Two-sided bounds on the ionization energies of methanesulfonic acid

Methanesulfonic acid, CH₄O₃S, has the SMILES CS(=O)(=O)O, whose order numbers its heavy atoms. The conformer taken has these (x, y, z) in Å: C1 (0.37, −0.34, 1.01), S2 (0.11, −0.03, −0.70), O3 (0.15, −1.29, −1.41), O4 (0.93, 1.08, −1.13), O5 (−1.42, 0.49, −0.65), H on C1 (1.37, −0.76, 1.11), H on C1 (0.30, 0.59, 1.57), H on C1 (−0.37, −1.06, 1.36), H on O5 (−1.45, 1.33, −1.15). Ĥ is the Coulomb Hamiltonian of 8 electrons (42 more are frozen) in 8 orbitals: 22a² 23a² 24a² 25a² of Hartree–Fock (RHF) in cc-pVDZ, and the span of their 4 most occupied MP2 natural virtuals. Its rounded integrals define a finite-basis problem, not the continuum one. Energies are in eV, with totals counted from E(RHF) = −662.234 Eh. The Fock levels are 22a −14.13 (42% on O4), 23a −13.50, 24a −13.08 (38% on O3), 25a −12.84 (51% on O3), 26a 14.50, 27a 18.39, 28a 20.14 and 29a 28.31. Percentages are uncertified weights of orbitals on atoms and, below, of vectors in excitations i → a of the RHF determinant (only the largest are listed).

ψ is the lowest of 1764 ¹A states (in C₁). Bound the vertical ionization energies I₁ ≤ I₂ ≤ …, counted within each symmetry, to ²A states of CH₄O₃S⁺ in the same orbitals, with trial spaces of up to n + 1 holes and n particles (1h, 2h1p, …) and sharp floors under higher levels. Bounds are rounded outwards. Widths are taken from the printed bounds; other table entries, intermediate steps and diagnostics use unrounded values.

As exceptions, the intervals for I + ε and comparisons between bounds come from the printed numbers. In the tables, the Ritz value θ₁ is an upper bound, and so is rounded up.

A converged Temple bound fixes ψ's energy at −1.9478. Counted from there, Ritz values θ_j are upper bounds on I_j. Let W be the Gram matrix of their residuals, with W₁₁ = σ₁². Let β_m be level m + 1, rounded down after an untimed diagonalization and proved by a Cholesky factorization, so that I_(m+1) ≥ β_m. If θ_m < β_m, the eigenvalues of the m×m matrix θ_j δ_jk − W_jk/√((β_m − θ_j)(β_m − θ_k)) are lower bounds on I₁ to I_m (Lehmann; Temple for m = 1).

²A has 2352 states, beginning with 92% 25a hole, 74% 24a hole, 74% 23a hole and 93% 22a hole, and β₁ = 12.37, β₂ = 12.68 and β₃ = 13.52. The bare 25a hole has θ = 12.842 + 1.948, and 36% of its variance is from 2h1p terms; its largest part is 5.7% 23a 25a → 29a. At 5h4p, θ₁ = 12.130, θ₂ = 12.373, W₁₁ = 0.1692, W₂₂ = 0.2035 and |W₁₂| = 0.004245. Temple gives I₁ ≥ 12.130 − 0.1692/(12.37 − 12.130) ≈ 11.42. For m = 2 the diagonal is 12.130 − 0.1692/0.550 = 11.82 and 12.373 − 0.2035/0.307 = 11.71, and the coupling 0.004245/√(0.550×0.307) = 0.0103, so I₁ ≥ 11.70 and I₂ ≥ 11.82.
space | size | ms | θ₁ | σ₁ | I₁ ≥ (m = 1) | I₁ ≥ (m = 2) | I₁ ≥ (m = 3) | I₂ without β₁ | I₃ without β₂
1h | 4 | 14 | 14.80 | 11.1 | – | – | – | ≤ 15.03 | ≤ 15.46
2h1p | 68 | 14 | 13.31 | 8.04 | – | – | – | ≤ 13.62 | ≤ 13.99
3h2p | 412 | 25 | 12.24 | 2.96 | −51.61 | −36.52 | −0.38 | [3.40, 12.49] | [5.45, 12.80]
4h3p | 1176 | 180 | 12.15 | 1.37 | 3.75 | 4.94 | 9.81 | [10.71, 12.40] | [10.82, 12.71]
5h4p | 1940 | 910 | 12.14 | 0.411 | 11.42 | 11.70 | 12.00 | [12.19, 12.38] | [12.44, 12.69]
6h5p | 2284 | 1700 | 12.1292 | 0.105 | 12.0833 | 12.1090 | 12.1212 | [12.359, 12.372] | [12.666, 12.682]
At 6h5p, m = 3 is 5.7 times as tight as Temple.

The best bounds, including those from β, compare with Koopmans' theorem (ε is the Fock level, as rounded) as follows, for the distinct tabulated levels enclosed to within 2 eV:
state | largest part | I | width/I | Koopmans' −ε | I + ε
1 ²A | 92% 25a hole | [12.1212, 12.1292] | 0.066% | 12.84 | [−0.7188, −0.7108]
2 ²A | 74% 24a hole | [12.37, 12.372] | 0.016% | 13.08 | [−0.710, −0.708]
3 ²A | 74% 23a hole | [12.68, 12.682] | 0.016% | 13.50 | [−0.820, −0.818]